Casimir inequalities for the spin-1 Heisenberg comb

Each cell n ∈ ℤ has spins aₙ and bₙ of length 1 (ħ = 1), and

H = Σₙ [2 aₙ·aₙ₊₁ + 3 aₙ·bₙ].

Bound the ground-state energy per cell, e, in exact rationals by adding angular momenta.

Bounds and percentage ranges are rounded outwards (lower ends down, upper ends up). The gap and percentages come from the printed bounds.

Averaged over n, let x = ⟨aₙ·aₙ₊₁⟩ and y = ⟨aₙ·bₙ⟩, so that e = 2x + 3y. A block here is two groups of spins, with one coupling inside each and one between them. The pairs in a group of total length A add up to [A(A + 1) − Σs(s + 1)]/2, and groups of lengths A ≥ B have a scalar product in [−B(A + 1), AB]. A block's lowest level is a linear inequality on the means, and a linear program combines these.

Single bonds give x ≥ −2 and y ≥ −2, so e ≥ −4 − 6 = −10.

Blocks of three spins:
- a₁·(b₁ + a₂) ≥ −1×(2 + 1), so x + y ≥ −3 (the last optimum had −4).
Then e = 2(x + y) + y ≥ −6 − 2 = −8. An optimal point is x = −1, y = −2. Such blocks of four, five or six gain nothing in x and y alone.

All two-group blocks of up to six among seven consecutive spins (ordered a₁, b₁, a₂, …), with 10 unknowns, stay at −8.

From above, take products of blocks in which two groups at full length are coupled to their least total spin. The projection theorem gives the moments, and a bond between blocks has their product. Periods of 1, 2, 3 and 4 cells were searched.
- Single spins, repeated every two cells: point a₁, b₂ up and b₁, a₂ down. Then x = −1 and y = −1, so e ≤ −5.
- Pairs, repeated every cell: couple a₁ with b₁ to a singlet, so that ⟨a₁·b₁⟩ = −2. Then x = 0 and y = −2, so e ≤ −6.
- Up to five spins: nothing lower was found.

Numerically, locally translation-invariant density matrices on 7 spins certify e ≥ −6.983 (0.4 s for the best cluster tried), and a matrix-product state of bond dimension 32 certifies e ≤ −6.897 (0.6 s). The gap between the rational bounds −8 and −6 is 2.00, about 29% of |e| ≈ 6.897. By the numerical bounds, the rational lower bound's own error is 50 to 56% of that gap.

The matrix-product state has x = −0.8349 and y = −1.7425 (uncertified). Its excess over −8 is the sum of each inequality's slack times its multiplier:

inequality | slack | multiplier | product
x + y ≥ −3 | 0.4226 | 2 | 0.8452
y ≥ −2 | 0.2575 | 1 | 0.2575

These products, from the rounded means, add up to 1.1027.

With coupling J on the y bonds, e = 2x + Jy. Other blocks then matter too:
- a₂·(a₁ + a₃) ≥ −1×(2 + 1), so x ≥ −3/2.
- a₂·(a₁ + b₂ + a₃) ≥ −1×(3 + 1), so 2x + y ≥ −4.

J | optimal x, y | e ≥
0 to 1 | −3/2, −1 | −3 − J
1 to 8 | −1, −2 | −2 − 2J